The one-dimensional soft-Coulomb model of [Li–He]²⁺

Three electrons on a continuous line repel by w(r) = 1/√(r² + 1), in atomic units. Fixed nuclei of charges 3 and 2 at x = −0.75 and 0.75 attract each with v(x) = −3/√((x + 0.75)² + 1) − 2/√((x − 0.75)² + 1). E is the lowest doublet. Nuclear repulsion is not included.

Bounds, including those on v and orbital energies, are rounded outwards (lower ones down, upper ones up). Gaps come from the printed numbers.

Cutting the line at ±7 with Neumann conditions can only lower E, and v ≥ −0.730 outside. With one, two or three electrons out there, their repulsion dropped and the rest bounded as below, the energy is at least −6.488 − 0.730 = −7.218, −3.628 − 2 × 0.730 = −5.088 or −3 × 0.730 = −2.190. So a lower bound for |x| < 7 holds on the whole line, up to −7.218.

At the nuclei, v(−0.75) = −3 − 2/√3.25 = −4.109 and v(0.75) = −3/√3.25 − 2 = −3.664. Inside the cuts, orbitals 1 to 8 have energies of at least −3.628, −2.689, −1.890, −1.370, −1.032, −0.829, −0.665, −0.430. Dropping w gives E ≥ −2 × 3.628 − 2.689 = −9.945.

A preliminary trial state gives E ≤ −8.02. Bazley's inequality w ≥ P[P(w + c)⁻¹P]⁻¹P − c holds for any projection P and shift c > 0. If P keeps the orbital products with energy under the cutoff −8.02 + 3c, all others stay at or above −8.02, and a finite matrix gives the bound. Projected singly, the pairs in the orbitals (1,1,2), even or odd under exchange, would trade means for harmonic means:
pair | number | ⟨w⟩ | 1/⟨1/(w + 0.3)⟩ − 0.3
(1,1) even | 1 | 0.784 | 0.748
(1,2) odd | 1.5 | 0.657 − 0.109 ≈ 0.548 | 0.518
(1,2) even | 0.5 | 0.657 + 0.109 ≈ 0.766 | 0.725
First order is about −9.945 + 0.784 + 1.5 × 0.548 + 0.5 × 0.766 ≈ −7.956. The cutoff −7.12 keeps 19 doublets and gives −8.038. The best trial state's main configurations in the first eight orbitals have these uncertified weights.
orbitals | energy | in that matrix's lowest state | in the best trial state (hard-wall orbitals)
(1,1,2) | −2 × 3.628 − 2.689 = −9.945 | 0.9546 | 0.9506
(1,1,4) | −2 × 3.628 − 1.370 = −8.626 | 0.0223 | 0.0234
(1,2,3) | −3.628 − 2.689 − 1.890 = −8.207 | 0.0198 | 0.0217
(1,1,3) | −2 × 3.628 − 1.890 = −9.146 | 0.0018 | 0.0019
(1,1,6) | −2 × 3.628 − 0.829 = −8.085 | 0.0007 | 0.0010
(1,2,5) | −3.628 − 2.689 − 1.032 = −7.349 | 0.0003 | 0.0004
(1,1,8) | −2 × 3.628 − 0.430 = −7.686 | 0.0003 | 0.0002
all others | – | 0.0002 | 0.0008

Rayleigh–Ritz with walls at ±7 gives upper bounds, and gaps are relative to w's effect, 1.92.
c | cutoff | Neumann states | lower | upper | gap | time
0.3 | −7.12 | 19 | −8.038 | −8.021 | 0.89% | 0.11 s
0.7 | −5.92 | 50 | −8.0280 | −8.0234 | 0.24% | 0.12 s
1.5 | −3.52 | 200 | −8.02502 | −8.02419 | 0.043% | 0.19 s
3 | 0.98 | 863 | −8.024460 | −8.024378 | 0.0043% | 0.94 s
So −8.024460 ≤ E ≤ −8.024378. Removing electrons in turn (the least spin is lowest, by Lieb–Mattis) leaves [Li–He]³⁺ in [−6.48789, −6.48788], costing 1.536488 to 1.536580, then [Li–He]⁴⁺ in [−3.62712, −3.62711], costing 2.86076 to 2.86078.

Moving the two nuclei gives:
distance | nuclear repulsion | that plus E
0.5 | 6w(0.5) = 5.3666 | [−3.33425, −3.33375]
1 | 6w(1) = 4.2426 | [−4.16631, −4.16588]
1.5 | 6w(1.5) = 3.3282012 | [−4.696259, −4.696176]
2 | 6w(2) = 2.6833 | [−4.94901, −4.94874]
3 | 6w(3) = 1.8974 | [−5.11043, −5.10993]
The total falls at each step outwards.